A Delsarte–Yudin test of the axes through a regular simplex with 8 vertices as a ground state of exp(−2r)/r on ℝP⁶

N = 8 undirected axes in ℝ⁷ act as classical particles. Two at an angle θ have the distance r = sin θ. The energy E sums exp(−2r)/r over all 28 pairs, and E₀ is its minimum. The candidate is the axes through the vectors in ℝ⁸ with 1 entry 7 and 7 entries −1, normalized, in the hyperplane of zero sum.

Bounds are rounded outwards (lower ones down, upper ones up).

Each has squared length 56. Moving j of the positive entries, in C(1, j) C(7, j) ways, lowers the dot product by 64j, so the inner product of the unit vectors is 1 − (8/7)j. For axes these inner products are squared.

Write exp(−2r)/r as f(t), with t = cos²θ. The zonal polynomials of ℝP⁶ are P₁ = (7t − 1)/6, P₂ = (33t² − 18t + 1)/16, P₃ = (143t³ − 143t² + 33t − 1)/32, … Decimals are calculated from unrounded values, and then rounded.
t | partners n | f | P₁ | P₂ | P₃
1/49 | 7 | 0.1395717 | −1/7 | 97/2401 | −1415/117649
So E/N = ½ Σ n f = 0.488501. The candidate's structure factors S_k = 1 + Σ n P_k are S₁ = 0, S₂ = 440/343, S₃ = 15392/16807, so it's a 1-design. Any configuration's S_k are sums of squares, and for h = Σ c_k P_k,
2E/N = 8c₀ − h(1) + Σ n (f − h) + Σ_(k≥1) c_k S_k.
A bound needs h ≤ f and c₁, c₂, … ≥ 0.

Equality needs h to touch f at the candidate's value of t, tangentially. That takes degree 1, which the design's strength covers. At t = 1/49, f = 0.1395717 and f′ = 0.2122578, so the tangent is h = 0.1655624 + 0.1819352 P₁. The slack f − h = (t − 1/49)² f⁽²⁾(ξ)/2 is nonnegative, like every derivative of f.

Hence E₀/N ≥ (8c₀ − h(1))/2 ≈ (8 × 0.1655624 − 0.347498)/2. Both slack sums vanish exactly on the candidate, so it is a ground state, and 0.488500 ≤ E₀/N ≤ 0.488501. Newton's products have no negative coefficient on P₁, P₂, …, so the proof works for every f with nonnegative derivatives: the candidate is universally optimal in Cohn and Kumar's sense.